Conditions for an energy difference from 2-RDM bounds: three empty orbitals and three lone pairs of GeS at 5.25 Å

GeS, with its nuclei 5.25 Å apart along z. We keep 6 electrons in 8 localized RHF/def2-TZVP orbitals, and freeze the other 42. Filled in the mean field: 1 = s(S), 2 = s(Ge), 3 = pz(Ge). Empty: 4 = pz(S), 5 = px(Ge), 6 = py(Ge), 7 = outer dxz(Ge), 8 = outer dyz(Ge). Outer orbitals lie beyond the valence shells.

H = Σ h_pq E_pq + ½ Σ (pq|rs)(E_pq E_rs − δ_qr E_ps), where E_pq = a_p†a_q + b_p†b_q, and a and b annihilate up and down electrons. Our bounds are for this finite model, defined by these rounded integrals, with h_pq = h_qp, (pq|rs) = (qp|rs) = (rs|pq) and all others zero. All energies are in millihartree.
h11 = −1818, h22 = −1801, h33 = −1407, h44 = −1324, h55 = −1428, h66 = −1428, h77 = −996, h88 = −996, h12 = −1, h13 = −4, h14 = 45, h23 = −28, h24 = −8, h34 = −10, h57 = −24, h68 = −24
(11|11) = 526, (11|22) = 101, (11|33) = 107, (11|44) = 475, (11|55) = 99, (11|66) = 99, (11|77) = 102, (11|88) = 102, (22|22) = 408, (22|33) = 348, (22|44) = 106, (22|55) = 365, (22|66) = 365, (22|77) = 363, (22|88) = 363, (33|33) = 332, (33|44) = 113, (33|55) = 308, (33|66) = 308, (33|77) = 330, (33|88) = 330, (44|44) = 470, (44|55) = 103, (44|66) = 103, (44|77) = 106, (44|88) = 106, (55|55) = 362, (55|66) = 320, (55|77) = 344, (55|88) = 314, (66|66) = 362, (66|77) = 314, (66|88) = 344, (77|77) = 358, (77|88) = 326, (88|88) = 358
(13|13) = 1, (14|14) = 102, (23|23) = 74, (24|24) = 1, (25|25) = 79, (26|26) = 79, (27|27) = 34, (28|28) = 34, (34|34) = 5, (35|35) = 20, (36|36) = 20, (37|37) = 57, (38|38) = 57, (47|47) = 1, (48|48) = 1, (56|56) = 21, (57|57) = 58, (58|58) = 8, (67|67) = 8, (68|68) = 58, (78|78) = 16
(11|23) = 14, (11|24) = −1, (11|34) = −29, (11|57) = 12, (11|68) = 12, (22|14) = −11, (22|23) = −1, (22|24) = 3, (22|34) = 24, (33|14) = −12, (33|24) = 2, (33|34) = 21, (44|14) = −1, (44|23) = 15, (44|24) = −1, (44|34) = −29, (44|57) = 12, (44|68) = 12, (55|14) = −10, (55|23) = −1, (55|24) = 3, (55|34) = 20, (66|14) = −10, (66|23) = −1, (66|24) = 3, (66|34) = 20, (77|14) = −11, (77|24) = 3, (77|34) = 22, (88|14) = −11, (88|24) = 3, (88|34) = 22
(12|14) = −1, (13|14) = −8, (14|23) = −3, (14|57) = −2, (14|68) = −2, (23|24) = 8, (23|34) = −1, (23|57) = 57, (23|68) = 57, (24|57) = 6, (24|68) = 6, (25|37) = 58, (25|45) = 1, (25|47) = 6, (26|38) = 58, (26|46) = 1, (26|48) = 6, (27|35) = 26, (27|45) = 3, (28|36) = 26, (28|46) = 3, (34|57) = −1, (34|68) = −1, (35|45) = 2, (36|46) = 2, (37|45) = 1, (37|47) = 6, (38|46) = 1, (38|48) = 6, (56|78) = 15, (57|68) = 42, (58|67) = 8

Let Δ be the energy of the lowest triplet with 6 electrons less that of the lowest singlet with 6, which is a spin gap within these orbitals. The difference of two lower bounds only estimates Δ. A rigorous window takes each lower bound against the other state's upper bound, so its width is the sum of the two gaps. Which conditions narrow it? The variational 2-RDM (two-electron reduced density matrix) lower bound, or bootstrap, is a semidefinite program. Its unknowns are the one- and two-body moments (expectation values), and it minimizes ⟨H⟩ under conditions that the true state meets. The moments that it finds, the minimizer, need not be those of any state. They can be taken real, and averaged over spin rotations and the changes of orbitals' signs that leave H unchanged. For an open shell, averaging over rotations makes the program smaller but the bound weaker. We start with the sum rules ⟨N⟩ = 6, ⟨E_pq N⟩ = 6⟨E_pq⟩ and ⟨S²⟩ = 0 for the singlet, or ⟨N⟩ = 6, ⟨E_pq N⟩ = 6⟨E_pq⟩ and ⟨S²⟩ = 2 for the triplet, and with ⟨O†O⟩ ≥ 0 for every O that removes two electrons (the P condition), adds two (Q) or moves one (G). At each step we try further conditions, going on to larger ones, up to a limit, if none gains much. We shortlist them by their results, and from that list keep for both states the cheapest that narrows the window at least half as much as the best. Where a cost differs between the states we give the larger.

For orbital 1, say, α1 = a1†a1, β1 = b1†b1, α1′ = 1 − α1, n1 = E11, m1 = 2 − n1, q1 = n1 − 1, S1 is its spin, and z1, s1 and d1 project on zero, single and double occupation. Numbers are computed in floating point unless they are called proved. Proved bounds are rounded outwards. Unproved energies and gains can be off by 1 in their last digit, as we round them so that they add up. Working uses the printed numbers, an expectation value given without working uses the unrounded moments, and a 0 may be a small number rounded.

The upper bounds come from trial states. Their main configurations are given as the number of electrons in each orbital, with their weights rounded down.
With 6 electrons, the lowest singlet eigenvector is at −6782.478, with 22200000 75.7%, 22002000 9.1%, 22000200 9.1%, 21101010 1.4%, 21100101 1.4%, 02220000 0.83%.
With 6 electrons, an equal mixture of the two degenerate lowest triplet eigenvectors is at −6799.762, with 22101000 47.7%, 22100100 47.7%, 20102100 0.67%, 20101200 0.67%, 02121000 0.52%, 02120100 0.52%.
They put Δ at −17.284.

Step 1. P, Q and G leave gaps of 8.134 and 18.215. So the difference of the two lower bounds has an error of −10.081, and the window on Δ has width 26.349.

We look at the singlet. We show a few of the moments, rounded, in units of 10⁻⁴. We mostly pick ones that differ a lot from the trial state's, or that a test below depends on.
moment | meaning | trial state | minimizer
m3 | holes in pz(Ge) | 4170 | 5337
m1m2 | holes in s(S) times holes in s(Ge) | 14 | 426
m1n4 | holes in s(S) times electrons in pz(S) | 436 | 526
m3n4 | holes in pz(Ge) times electrons in pz(S) | 99 | 805
S5·S6 | spin correlation of px(Ge) and py(Ge) | 0 | −285
E32² | a pair from s(Ge) to pz(Ge) | 853 | 304
E52² | a pair from s(Ge) to px(Ge) | −1641 | −1967
Against the trial state, the minimizer changes the terms of H that move no electrons by +5.90. Among the others, it saves most on moving a pair from s(Ge) to pz(Ge) (−4.06), then a pair from s(Ge) to px(Ge) (−2.57), then a pair from s(Ge) to py(Ge) (−2.57).
With K = n4 + n5 + n6 + n7 + n8 electrons excited, ⟨K(K − 1)⟩/⟨K⟩ would be 1 for double excitations alone. It is 1.14 in the trial state and 1.37 in the minimizer, whose excitations come in larger bunches.

To find the numbered tests, we scan thousands of simple inequalities at the minimizer, and pick a few that it breaks, favouring short ones with a large estimated gain. For contrast, we sometimes add one that it meets.

(1) An odd number of electrons in s(S), s(Ge) and pz(S) leaves a net spin. With Y = m1 − m2 − n4 + 1 and T = S1 − S2 + S4, Y + 2Tz is odd, so its square is at least 1, and averaging over rotations gives 3Y² + 4T² ≥ 3.
⟨Y²⟩ = ⟨1 + 3 m1 − m2 − n4 + 2 z1 + 2 z2 + 2 d4 − 2 m1m2 − 2 m1n4 + 2 m2n4⟩ = 10000 + 3(265) − 759 − 416 + 2(122) + 2(362) + 2(121) − 2(426) − 2(526) + 2(153) = 9232
⟨T²⟩ = ⟨¾ s1 + ¾ s2 + ¾ s4 − 2 S1·S2 + 2 S1·S4 − 2 S2·S4⟩ = ¾(20) + ¾(36) + ¾(175) − 2(15) + 2(0) − 2(32) ≈ 79
⟨3Y² + 4T² − 3⟩ = 3(9232) + 4(79) − 30000 = −1988, which is impossible. The trial state gives 12.1.

We look at the triplet. The unit is now 10⁻³.
moment | meaning | trial state | minimizer
s3 | pz(Ge) singly occupied | 981 | 879
z2 | s(Ge) empty | 15 | 40
m2q6 | holes in s(Ge) times excess electrons in py(Ge) | 7 | 39
S5·S6 | spin correlation of px(Ge) and py(Ge) | −1 | 50
E72E53 | electrons from s(Ge) to outer dxz(Ge) and from pz(Ge) to px(Ge) | −7 | −53
Against the trial state, the minimizer changes the terms of H that move no electrons by +21.87. Among the others, it saves most on moving two electrons from s(Ge) and pz(Ge) to px(Ge) and outer dxz(Ge) (−6.05), then two electrons from s(Ge) and pz(Ge) to py(Ge) and outer dyz(Ge) (−6.05), then a pair from s(Ge) to px(Ge) (−4.91).

(2) X = m2 − q6 − n7, or 3 less the electrons in s(Ge), py(Ge) and outer dxz(Ge), takes integer values, so X² ≥ X.
⟨X⟩ = ⟨m2 − q6 − n7⟩ = 81 − (−443) − 19 = 505
⟨X²⟩ = ⟨1 + m2 + n7 + 2 z2 − s6 + 2 d7 − 2 m2q6 − 2 m2n7 + 2 q6n7⟩ = 1000 + 81 + 19 + 2(40) − 538 + 2(5) − 2(39) − 2(39) + 2(−18) = 460
⟨½X(X − 1)⟩ = ½(460) − ½(505) = −22.5, which is impossible. The trial state gives 11.

(3) W = S2·S3 − 2 S2·S6 vanishes unless s(Ge) has an unpaired electron. If only orbital 3 has one too, W ≥ −¾, and if only 6 has, W ≥ −½. If both have, W is −¼ in the quartet and ¼ ± ½√7 in the doublets. So, rounding down, W ≥ −(9/8) s2.
⟨(9/8) s2 + S2·S3 − 2 S2·S6⟩ = (9/8)(0) + (−7) − 2(6) = −19, which is impossible. The trial state gives 22. Mixing in 19/41 ≈ 46% of the trial state would repair it, so alone it can close at most that much of the gap.

Erdahl's T2 condition is ⟨O†O + OO†⟩ ≥ 0 for any sum O of products of a creator followed by two annihilators. The three-body terms cancel. T2′ extends T2 by letting each of its two squares add its own single annihilators, on any of the same orbitals, to O. Braces limit O to some orbitals. Three sets in braces give the orbitals for each of O's three factors. Doublet or quartet limits O to that spin. We can ask that a few orbitals have a positive reduced density matrix, with only the electron numbers and spins that the other orbitals can complete. Its higher moments are new unknowns, shared with any other condition on those orbitals.
A condition's cost is its number of Lagrange multipliers: one for an equation or inequality, and r(r + 1)/2 for each spin block with r rows, which makes 6304 for P, Q and G. Its gain is the rise in the bound when we add it and solve again.
To search for good orbitals for a type of condition, we estimate the gains of many choices for one state, solve with up to three of the most promising, and list the best for that state. Other candidates may just take the orbitals of a numbered test. In all we solve with 13 conditions, and list 9.
condition | cost | singlet's gain | triplet's gain | error | width
(3) alone | 1 | 0.000 | 0.340 | −9.741 | 26.009
(2) for every choice of orbitals | 56 | 0.000 | 0.408 | −9.673 | 25.941
density matrix of {1,2,4} | 105 | 1.998 | 0.895 | −11.184 | 23.456
density matrix of {2,3,6} | 105 | 0.402 | 1.136 | −9.347 | 24.811
density matrix of {2,6,7} | 105 | 0.278 | 0.534 | −9.825 | 25.537
density matrices of {1,2,4}, {5,7,8} and {6,7,8} | 315 | 2.190 | 1.324 | −10.947 | 22.835
quartet T2 on {2,3,5}†{2,5,6,7,8}{3,5,6,7,8} | 1035 | 0.696 | 2.093 | −8.684 | 23.560
quartet T2 on {2,3,5,6,8} | 1275 | 1.994 | 2.228 | −9.847 | 22.127
T2′ on {2,7}†{2,7,8}{3,5,6} | 1347 | 2.322 | 3.640 | −8.763 | 20.387
We keep the density matrices of {1,2,4}, {5,7,8} and {6,7,8}, and the gaps become 5.944 and 16.891.

Step 2. The triplet has the larger gap.
moment | meaning | trial state | minimizer
q3 | excess electrons in pz(Ge) | −7 | −99
s3 | pz(Ge) singly occupied | 981 | 885
z2 | s(Ge) empty | 15 | 42
S2·S3 | spin correlation of s(Ge) and pz(Ge) | 0 | −6
E52² | a pair from s(Ge) to px(Ge) | −115 | −177

T1 is like T2, but for products of three annihilators. The negative eigenvalues of the whole T1 matrix, over spin orbitals, add up to −270 in those units, with most weight on products of the orbitals 256 (14%), 127 (11%), 128 (11%) and 255 (10%). Those of T2 add up to −1039, led by 2†23 (5%), 2†27 (5%), 2†28 (5%) and 2†25 (4%).

(4) An orbital that is empty or doubly occupied acts as a spin ½ (Anderson's pseudospin), which adding a pair flips. W = ¼[(n4 − 1)(n7 − 1) − (E47² + E74²)] is a product of the pseudospins of pz(S) and outer dxz(Ge). It is ¼ or −¾ if neither is singly occupied, and otherwise 0. So W ≤ ¼(1 − s7).
⟨¼(1 − s7) − W⟩ = ⟨¼ n4 + ½ d7 − ¼ n4n7 + ½ E74²⟩ = ¼(23) + ½(3) − ¼(18) + ½(0) = 2.75, so it holds. The trial state gives 5.9.

(5) The spin of pz(Ge) can couple to s(Ge) only while that holds one electron, and S2·S3 is −¾ in a singlet and ¼ in a triplet. So S2·S3 ≥ −¾ s2.
⟨¾ s2 + S2·S3⟩ = ¾(1) + (−6) = −5.25, which is impossible. The trial state gives 13.8. So alone it can close at most 5.25/19.05 ≈ 28% of the gap.

(6) This tests the amplitude for moving two electrons from s(Ge) and pz(Ge) to py(Ge) and outer dyz(Ge) with the T2 operators u = b2†a2a8, v = b3†a2a6 and w = b6†a2a3, writing (u,v) for ⟨u†v + vu†⟩.
(u,u) = ⟨α2β2′α8 + α2′β2α8′⟩ = ⟨½ m2 − z2 + ⅔ S2·S8⟩ = ½(84) − 42 + ⅔(0) = 0
(v,v) = ⟨α2β3′α6 + α2′β3α6′⟩ = ⟨¼ − ¼ q3 + ¼ q6 + ¼ m2q3 − ¼ m2q6 − ¼ q3q6 + ⅓ S2·S3 + ⅓ S2·S6 + ⅓ S3·S6⟩ = 250 − ¼(−99) + ¼(−426) + ¼(−55) − ¼(34) − ¼(−28) + ⅓(−6) + ⅓(7) + ⅓(112) ≈ 191
(w,w) = ⟨α2α3β6′ + α2′α3′β6⟩ = ⟨¼ + ¼ q3 − ¼ q6 − ¼ m2q3 + ¼ m2q6 − ¼ q3q6 + ⅓ S2·S3 + ⅓ S2·S6 + ⅓ S3·S6⟩ = 250 + ¼(−99) − ¼(−426) − ¼(−55) + ¼(34) − ¼(−28) + ⅓(−6) + ⅓(7) + ⅓(112) ≈ 399
(u,v) = ⟨−a8†b3†b2a6⟩ = ⟨−⅓ E32E86 − ⅙ E82E36⟩ = −⅓(−62) − ⅙(−39) ≈ 27.2
(u,w) = ⟨−a8†b6†b2a3⟩ = ⟨−⅓ E62E83 − ⅙ E82E63⟩ = −⅓(−111) − ⅙(−34) ≈ 43
(v,w) = ⟨−a6†b6†b3a3⟩ = ⟨−½ E63²⟩ = −½(3) = −1.5
For O = 10u − v − w, (O,O) = 100(0) + 191 + 399 − 20(27.2) − 20(43) + 2(−1.5) = −817, which is impossible. The trial state gives 813.

We solve with 13 conditions, and list 9.
condition | cost | singlet's gain | triplet's gain | error | width
(4) alone | 1 | 0.000 | 0.000 | −10.947 | 22.835
(5) alone | 1 | 0.084 | 0.289 | −10.742 | 22.462
(6) with any coefficients | 6 | 0.006 | 1.832 | −9.121 | 20.997
(5) for every choice of orbitals | 56 | 0.107 | 0.314 | −10.740 | 22.414
T2′ on {7,8}†{5,6}{7,8} | 336 | 0.824 | 0.470 | −11.301 | 21.541
T2 on {2,8}†{2,8}{3,5,6} | 378 | 0.723 | 1.708 | −9.962 | 20.404
density matrix of {2,3,6,8} | 902 | 1.778 | 6.853 | −5.872 | 14.204
T2′ on {2,5,6,7}†{2}{3,5,7,8} | 1126 | 0.395 | 1.409 | −9.933 | 21.031
quartet T2 on {2,3,6,7,8} | 1275 | 1.361 | 2.959 | −9.349 | 18.515
We keep the density matrix of {2,3,6,8}, and the gaps become 4.166 and 10.038.

Step 3. The triplet has the larger gap. The unit is now 10⁻⁴.
moment | meaning | trial state | minimizer
q5 | excess electrons in px(Ge) | −4830 | −1704
s5 | px(Ge) singly occupied | 4979 | 8245
z2 | s(Ge) empty | 150 | 290
S4·S5 | spin correlation of pz(S) and px(Ge) | 1 | 45
E62² | a pair from s(Ge) to py(Ge) | −1152 | −2278

(7) An odd number of electrons in s(S), pz(S) and px(Ge) leaves a net spin. With Y = m1 − n4 + q5 and T = S1 + S4 − S5, Y + 2Tz is odd, so 3Y² + 4T² ≥ 3.
⟨Y²⟩ = ⟨1 + m1 + n4 + 2 z1 + 2 d4 − s5 − 2 m1n4 + 2 m1q5 − 2 n4q5⟩ = 10000 + 233 + 243 + 2(115) + 2(115) − 8245 − 2(461) + 2(−127) − 2(−55) = 1625
⟨T²⟩ = ⟨¾ s1 + ¾ s4 + ¾ s5 + 2 S1·S4 − 2 S1·S5 − 2 S4·S5⟩ = ¾(3) + ¾(13) + ¾(8245) + 2(−1) − 2(25) − 2(45) ≈ 6054
⟨3Y² + 4T² − 3⟩ = 3(1625) + 4(6054) − 30000 = −909, which is impossible. The trial state gives 60.

(8) This tests the amplitude for moving two electrons from s(Ge) and pz(Ge) to px(Ge) and outer dxz(Ge) with the T2 operators u = b2†a2a7, v = b3†a2a5 and w = b5†a2a3.
(u,u) = ⟨α2β2′α7 + α2′β2α7′⟩ = ⟨½ m2 − z2 + ⅔ S2·S7⟩ = 44
(v,v) = ⟨α2β3′α5 + α2′β3α5′⟩ = ⟨¼ − ¼ q3 + ¼ q5 + ¼ m2q3 − ¼ m2q5 − ¼ q3q5 + ⅓ S2·S3 + ⅓ S2·S5 + ⅓ S3·S5⟩ = 2842
(w,w) = ⟨α2α3β5′ + α2′α3′β5⟩ = ⟨¼ + ¼ q3 − ¼ q5 − ¼ m2q3 + ¼ m2q5 − ¼ q3q5 + ⅓ S2·S3 + ⅓ S2·S5 + ⅓ S3·S5⟩ = 3538
(u,v) = ⟨−a7†b3†b2a5⟩ = ⟨−⅓ E32E75 − ⅙ E72E35⟩ = 353
(u,w) = ⟨−a7†b5†b2a3⟩ = ⟨−⅓ E52E73 − ⅙ E72E53⟩ = 418
(v,w) = ⟨−a5†b5†b3a3⟩ = ⟨−½ E53²⟩ = −17
For O = 9u − v − w, (O,O) = 81(44) + 2842 + 3538 − 18(353) − 18(418) + 2(−17) = −3968, which is impossible. The trial state gives 6945.

We solve with 17 conditions, and list 11. From a long list like this one we also drop some at random, but never the best of all for that state.
condition | cost | singlet's gain | triplet's gain | error | width
(7) alone | 1 | 0.068 | 0.024 | −5.916 | 14.112
(8) with any coefficients | 6 | 0.000 | 0.657 | −5.215 | 13.547
(7) for every choice of orbitals | 168 | 0.131 | 0.032 | −5.971 | 14.041
T2 on {2,3,5}†{2}{3,5,7} | 216 | 0.000 | 0.720 | −5.152 | 13.484
density matrices of {1,4,5}, {1,5,6}, {2,4,5} and {2,7,8} | 420 | 0.623 | 0.591 | −5.904 | 12.990
T1 on {2,3,7}{2,3,5,6}{2,5,6,7} | 796 | 0.347 | 2.308 | −3.911 | 11.549
T2 on {3,5,7}†{3,7}{2,4,5} | 837 | 0.872 | 0.007 | −6.737 | 13.325
T2′ on {2,3,5}†{2,5}{2,3,7} | 981 | 0.020 | 2.993 | −2.899 | 11.191
quartet T2 on {2,4,7}†{1,4,5,6,7}{3,4,5,6,7} | 1035 | 0.223 | 0.101 | −5.994 | 13.880
T1 on {2,3,5,6,7,8} | 2695 | 1.335 | 2.804 | −4.403 | 10.065
T2 on {2,3,5,7,8}†{2,3,5}{3,5,7} | 2950 | 0.983 | 1.816 | −5.039 | 11.405
We keep T1 on {2,3,7}{2,3,5,6}{2,5,6,7}, and the gaps become 3.819 and 7.730.

Step 4. The triplet has the larger gap.
moment | meaning | trial state | minimizer
q5 | excess electrons in px(Ge) | −4830 | −1440
s5 | px(Ge) singly occupied | 4979 | 8496
S2·S5 | spin correlation of s(Ge) and px(Ge) | −6 | 66
S3·S4 | spin correlation of pz(Ge) and pz(S) | 0 | −56
E62² | a pair from s(Ge) to py(Ge) | −1152 | −2197

(9) W = S3·S4 − S4·S5 vanishes unless pz(S) has an unpaired electron. If only orbital 3 has one too, W ≥ −¾, and if only 5 has, W ≥ −¼. If both have, W is 0 in the quartet and ±½√3 in the doublets. So, rounding down, W ≥ −⅞ s4.
⟨⅞ s4 + S3·S4 − S4·S5⟩ = ⅞(18) + (−56) − 54 ≈ −94, which is impossible. The trial state gives 5.7.

(10) The spin of px(Ge) can couple to s(Ge) only while that holds one electron. So S2·S5 ≤ ¼ s2.
⟨¼ s2 − S2·S5⟩ = ¼(90) − 66 = −43.5, which is impossible. The trial state gives 52. So alone it can close at most 43.5/95.5 ≈ 46% of the gap.

We solve with 11 conditions, and list 9.
condition | cost | singlet's gain | triplet's gain | error | width
(9) alone | 1 | 0.000 | 0.024 | −3.887 | 11.525
(10) alone | 1 | 0.000 | 0.142 | −3.769 | 11.407
density matrix of {2,5} | 15 | 0.000 | 0.158 | −3.753 | 11.391
density matrix of {3,4,5} | 105 | 0.013 | 0.036 | −3.888 | 11.500
T2′ on {2,5,7}†{2,3}{3,5,7} | 981 | 0.235 | 0.601 | −3.545 | 10.713
quartet T2 on {2,3,4,5,7} | 1275 | 0.894 | 0.215 | −4.590 | 10.440
density matrices of {2,3,4,5} and {2,3,5,7} | 1804 | 1.725 | 3.203 | −2.433 | 6.621
quartet T2 on {2,3,5,7}†{1,3,4,5,7}{2,3,4,5,7} | 1830 | 1.033 | 0.281 | −4.663 | 10.235
quartet T2 on {2,3,4,5,7}†{1,3,4,5,7}{2,3,4,5,7} | 2850 | 1.062 | 0.305 | −4.668 | 10.182
We keep the density matrices of {2,3,4,5} and {2,3,5,7}, and the gaps become 2.094 and 4.527.

Step 5. The triplet has the larger gap.
moment | meaning | trial state | minimizer
q3 | excess electrons in pz(Ge) | −70 | −483
s3 | pz(Ge) singly occupied | 9810 | 9339
n4n8 | electrons in pz(S) times electrons in outer dyz(Ge) | 3 | 139
S1·S6 | spin correlation of s(S) and py(Ge) | 0 | 44
E52E73 | electrons from s(Ge) to px(Ge) and from pz(Ge) to outer dxz(Ge) | −838 | −960

(11) This tests the spins and occupations of s(Ge), pz(S) and outer dyz(Ge) with the T2 operators u = b4†a2b8 and v = b4†b2a8.
(u,u) = ⟨α2β4′β8 + α2′β4β8′⟩ = ⟨½ n8 + ¼ m2n4 − ¼ m2n8 − ¼ n4n8 + ⅓ S2·S4 − ⅓ S2·S8 − ⅓ S4·S8⟩ = ½(145) + ¼(40) − ¼(162) − ¼(139) + ⅓(−4) − ⅓(31) − ⅓(7) = −6.75, which is already impossible
(v,v) = ⟨β2β4′α8 + β2′β4α8′⟩ = ⟨½ n8 + ¼ m2n4 − ¼ m2n8 − ¼ n4n8 − ⅓ S2·S4 − ⅓ S2·S8 + ⅓ S4·S8⟩ = ½(145) + ¼(40) − ¼(162) − ¼(139) − ⅓(−4) − ⅓(31) + ⅓(7) ≈ 0.6
(u,v) = ⟨−a2†b8†b2a8⟩ = ⟨⅔ S2·S8⟩ = ⅔(31) ≈ 20.7
For O = u − v, (O,O) = −6.75 + 0.6 − 2(20.7) ≈ −48, which is impossible. The trial state gives 6.3.

(12) This tests the spins and occupations of s(S) and py(Ge) with the T2′ operators u = a1E16 and v = m1a6.
(u,u) = ⟨m1 − z1 − 2 S1·S6⟩ = 231 − 114 − 2(44) = 29
(v,v) = ⟨m1 + 2 z1⟩ = 231 + 2(114) = 459
(u,v) = ⟨½ m1 + z1⟩ = ½(231) + 114 = 229.5
For O = 2u − v, (O,O) = 4(29) + 459 − 4(229.5) = −343, which is impossible. The trial state gives 1.3.

We solve with 17 conditions, and list 11.
condition | cost | singlet's gain | triplet's gain | error | width
(12) alone | 1 | 0.000 | 0.011 | −2.422 | 6.610
density matrix of {2,4,8} | 105 | 0.000 | 0.016 | −2.417 | 6.605
quartet T2 on {2,3,4,6} | 300 | 0.008 | 0.005 | −2.436 | 6.608
density matrices of {1,3,4}, {1,3,6}, {2,4,8} and {2,7,8} | 420 | 0.928 | 0.932 | −2.429 | 4.761
T2 on {2,4,8} | 423 | 0.000 | 0.002 | −2.431 | 6.619
T2′ on {1,6,8}†{1}{3,4,5,7} | 819 | 0.042 | 0.068 | −2.407 | 6.511
density matrix of {2,3,5,6} | 902 | 1.148 | 1.483 | −2.098 | 3.990
quartet T2 on {1,3,4,5,6} | 1275 | 0.134 | 0.002 | −2.565 | 6.485
T2′ on {2,3,5,6} | 2928 | 0.218 | 0.368 | −2.283 | 6.035
quartet T2 on {2,4,5,6,8}†{1,2,3,4,6,8}{2,3,4,6,7,8} | 5565 | 0.126 | 0.052 | −2.507 | 6.443
T1 on {2,3,4,5,6,7,8} | 6958 | 0.899 | 0.187 | −3.145 | 5.535
We keep the density matrices of {1,3,4}, {1,3,6}, {2,4,8} and {2,7,8}, and the gaps become 1.166 and 3.595.

Step 6. The triplet has the larger gap.
moment | meaning | trial state | minimizer
q3 | excess electrons in pz(Ge) | −70 | −737
s3 | pz(Ge) singly occupied | 9810 | 9091
m1n4 | holes in s(S) times electrons in pz(S) | 438 | 449
m1n8 | holes in s(S) times electrons in outer dyz(Ge) | 2 | 46
E85E76 | electrons from px(Ge) to outer dyz(Ge) and from py(Ge) to outer dxz(Ge) | 6 | 234

(13) An odd number of electrons in s(S), pz(S) and outer dyz(Ge) leaves a net spin. With Y = m1 − n4 − n8 + 1 and T = S1 − S4 − S8, Y + 2Tz is odd, so 3Y² + 4T² ≥ 3.
⟨Y²⟩ = ⟨1 + 3 m1 − n4 − n8 + 2 z1 + 2 d4 + 2 d8 − 2 m1n4 − 2 m1n8 + 2 n4n8⟩ = 10000 + 3(226) − 243 − 132 + 2(113) + 2(112) + 2(8) − 2(449) − 2(46) + 2(18) = 9815
⟨T²⟩ = ⟨¾ s1 + ¾ s4 + ¾ s8 − 2 S1·S4 − 2 S1·S8 + 2 S4·S8⟩ = ¾(1) + ¾(19) + ¾(116) − 2(0) − 2(3) + 2(−6) = 84
⟨3Y² + 4T² − 3⟩ = 3(9815) + 4(84) − 30000 = −219, which is impossible. The trial state gives 17.

(14) X = n4 + n8 − m1, the electrons in s(S), pz(S) and outer dyz(Ge) less 2, takes integer values, so X² ≥ X.
⟨X⟩ = ⟨n4 + n8 − m1⟩ = 243 + 132 − 226 = 149
⟨X²⟩ = ⟨m1 + n4 + n8 + 2 z1 + 2 d4 + 2 d8 − 2 m1n4 − 2 m1n8 + 2 n4n8⟩ = 226 + 243 + 132 + 2(113) + 2(112) + 2(8) − 2(449) − 2(46) + 2(18) = 113
⟨½X(X − 1)⟩ = ½(113) − ½(149) = −18, which is impossible. The trial state gives 7.2.

We solve with 11 conditions, and list 7.
condition | cost | singlet's gain | triplet's gain | error | width
(13) alone | 1 | 0.083 | 0.057 | −2.455 | 4.621
(14) for every choice of orbitals | 56 | 0.042 | 0.075 | −2.396 | 4.644
quartet T2 on {1,2,3,4,6} | 1275 | 0.025 | 0.035 | −2.419 | 4.701
T2 on {2,3,5,7}†{6,8}{2,3,5,7} | 2608 | 0.020 | 0.740 | −1.709 | 4.001
quartet T2 on {2,3,5,6,7,8} | 4095 | 0.175 | 0.000 | −2.604 | 4.586
T2′ on {1,2,3,4,5}†{1,3,7}{1,4,5,7} | 7363 | 0.021 | 0.019 | −2.431 | 4.721
quartet T2 on {2,3,4,5,6,8}†{1,3,4,6,7,8}{2,3,4,6,7,8} | 8001 | 0.086 | 0.063 | −2.452 | 4.612
We keep T2 on {2,3,5,7}†{6,8}{2,3,5,7}, and the gaps become 1.146 and 2.855.

For comparison, P, Q and G would leave 3.269 and 12.581 with all of T1 at a cost of 15792, or 0.129 and 2.390 with all of T2′ at a cost of 164856.

For the member of the multiplet with Sz = S, which S₊ annihilates, instead of the average over rotations, P, Q and G alone would cost 18200 and leave an energy gap of 3.718 for the triplet.

For the conditions that we kept, the Lagrange multipliers write H as a constant plus terms with nonnegative expectation values (a sum-of-squares certificate, too long to print). Rounding them and the trial states, checking in exact arithmetic and rounding the result outwards proves −6783.625 ≤ E(singlet) ≤ −6782.478 and −6802.618 ≤ E(triplet) ≤ −6799.761.
So −20.140 ≤ Δ ≤ −16.136.